A sum of squares for a cluster–Ising model on a triangle

Each site has a spin ½ with Pauli matrices X, Y, Z, and a string is a product of these. Enclose the lowest eigenvalue E₀ of
  (a) H = −X₁Z₂Z₃ − Z₁X₂Z₃ − Z₁Z₂X₃ + 4Z₁Z₂ + 4Z₁Z₃ + 4Z₂Z₃
  (b) H = −X₁Z₂Z₃ − Z₁X₂Z₃ − Z₁Z₂X₃ + 3X₁X₂ + 3X₁X₃ + 3X₂X₃
  (c) H = −4X₁Z₂Z₃ − 4Z₁X₂Z₃ − 4Z₁Z₂X₃ − Z₁Z₂ − Z₁Z₃ − Z₂Z₃

Bounds are rounded outwards (lower ones down, upper ones up). Percentages come from the rounded numbers as printed.

(a) Giving each term its own lowest eigenvalue, E₀ ≥ −15. The aim is to write the energy as a constant plus squares A†A, whose means cannot be negative. H is unchanged by the site permutations (1 2 3) and (1 2). Average the ground state over the group that these generate, and write ≃ between operators that then have equal means. Then H ≃ −3Z₁Z₂X₃ + 12Z₁Z₂. In A†A, two strings with real coefficients leave a cross term only if they commute, and a relative factor i reverses that. Take
  A₁ = 4Z₁X₂Z₃ + 7X₂ − 6iZ₁Y₂ − 12iY₂Z₃ − 6iZ₁X₂Y₃ + 2Y₂Y₃
    A₁†A₁ = 285 + 200Z₁Z₃ + 216Z₂Z₃ + 156Z₁Z₂ − 128Z₁Z₂X₃ ≃ 285 + 572Z₁Z₂ − 128Z₁Z₂X₃
Let W = A₁†A₁, and compare it with the energy term by term:
operator | coefficient in W | in 48H
Z₁Z₂X₃ | −128 | −144
Z₁Z₂ | 572 | 576
1 | 285 | 0
So 48H ≃ W − 285 − 16Z₁Z₂X₃ + 4Z₁Z₂. As ⟨W⟩ ≥ 0 and no string's mean exceeds 1 in size, E₀ ≥ (−285 − 16 − 4)/48 = −305/48 ≥ −6.3542.

For an upper bound, take the state (unnormalized, with Z = 1 on ↑):
  |↑↑↑⟩ + 6|↑↑↓⟩ + 6|↑↓↑⟩ − 6|↑↓↓⟩ + 6|↓↑↑⟩ − 6|↓↑↓⟩ − 6|↓↓↑⟩ − |↓↓↓⟩ on sites 1, 2 and 3, with ⟨Z₁Z₂⟩ = ⟨Z₁Z₃⟩ = ⟨Z₂Z₃⟩ = −35/109, ⟨X₁Z₂Z₃⟩ = ⟨Z₁X₂Z₃⟩ = ⟨Z₁Z₂X₃⟩ = 84/109
This gives ⟨H⟩ = −84/109 − 84/109 − 84/109 + 4·(−35/109) + 4·(−35/109) + 4·(−35/109) = −672/109 ≤ −6.1651.

Hence −6.3542 ≤ E₀ ≤ −6.1651, a gap of 3.1% of the trial energy's depth below the spectrum's mean (at 0). Numerically (uncertified) E₀ ≈ −6.1652, so the lower bound has over 99% of the slack.

(b) Term by term, E₀ ≥ −12. Average as before. Then H ≃ −3Z₁Z₂X₃ + 9X₁X₂. Take
  A₁ = 4 − 5Z₁Z₂X₃ + 9X₁X₂ + 9X₂X₃ − 9iY₁Z₂ + 9Y₁Y₂X₃
    A₁†A₁ = 365 − 202Z₁Z₂X₃ + 162X₁X₂ + 234X₂X₃ + 252X₁X₃ ≃ 365 − 202Z₁Z₂X₃ + 648X₁X₂
Let W = A₁†A₁:
operator | in W | in 72H
Z₁Z₂X₃ | −202 | −216
X₁X₂ | 648 | 648
1 | 365 | 0
So 72H ≃ W − 365 − 14Z₁Z₂X₃. Thus E₀ ≥ (−365 − 14)/72 = −379/72 ≥ −5.2639.

For an upper bound, take the state:
  7|↑↑↑⟩ + 3|↑↑↓⟩ + 3|↑↓↑⟩ − 3|↑↓↓⟩ + 3|↓↑↑⟩ − 3|↓↑↓⟩ − 3|↓↓↑⟩ − 7|↓↓↓⟩ on sites 1, 2 and 3, with ⟨X₁X₂⟩ = ⟨X₁X₃⟩ = ⟨X₂X₃⟩ = −6/19, ⟨X₁Z₂Z₃⟩ = ⟨Z₁X₂Z₃⟩ = ⟨Z₁Z₂X₃⟩ = 15/19
This gives ⟨H⟩ = −15/19 − 15/19 − 15/19 + 3·(−6/19) + 3·(−6/19) + 3·(−6/19) = −99/19 ≤ −5.2105.

Hence −5.2639 ≤ E₀ ≤ −5.2105, a gap of 1.0% of the trial energy's depth below the spectrum's mean (at 0). Numerically E₀ ≈ −5.2111, so the lower bound has 99% of the slack.

(c) Term by term, E₀ ≥ −15. Average as before. Then H ≃ −12Z₁Z₂X₃ − 3Z₁Z₂. Take
  A₁ = 1 − 7Z₁Z₂ + Z₂Z₃ + 7iY₁Z₃
    A₁†A₁ = 100 − 14Z₁Z₂ + 2Z₂Z₃ − 14Z₁Z₃ − 98X₁Z₂Z₃ ≃ 100 − 26Z₁Z₂ − 98Z₁Z₂X₃
Let W = 7A₁†A₁:
operator | in W | in 60H
Z₁Z₂X₃ | 7·(−98) = −686 | −720
Z₁Z₂ | 7·(−26) = −182 | −180
1 | 7·100 = 700 | 0
So 60H ≃ W − 700 − 34Z₁Z₂X₃ + 2Z₁Z₂. Thus E₀ ≥ (−700 − 34 − 2)/60 = −184/15 ≥ −12.2667.

For an upper bound, take the state:
  4|↑↑↑⟩ + 3|↑↑↓⟩ + 3|↑↓↑⟩ − 3|↑↓↓⟩ + 3|↓↑↑⟩ − 3|↓↑↓⟩ − 3|↓↓↑⟩ − 4|↓↓↓⟩ on sites 1, 2 and 3, with ⟨Z₁Z₂⟩ = ⟨Z₁Z₃⟩ = ⟨Z₂Z₃⟩ = 7/43, ⟨X₁Z₂Z₃⟩ = ⟨Z₁X₂Z₃⟩ = ⟨Z₁Z₂X₃⟩ = 42/43
This gives ⟨H⟩ = −4·(42/43) − 4·(42/43) − 4·(42/43) − 7/43 − 7/43 − 7/43 = −525/43 ≤ −12.2093.

Hence −12.2667 ≤ E₀ ≤ −12.2093, a gap of 0.47% of the trial energy's depth below the spectrum's mean (at 0). Numerically E₀ ≈ −12.2111, so the lower bound has 97% of the slack.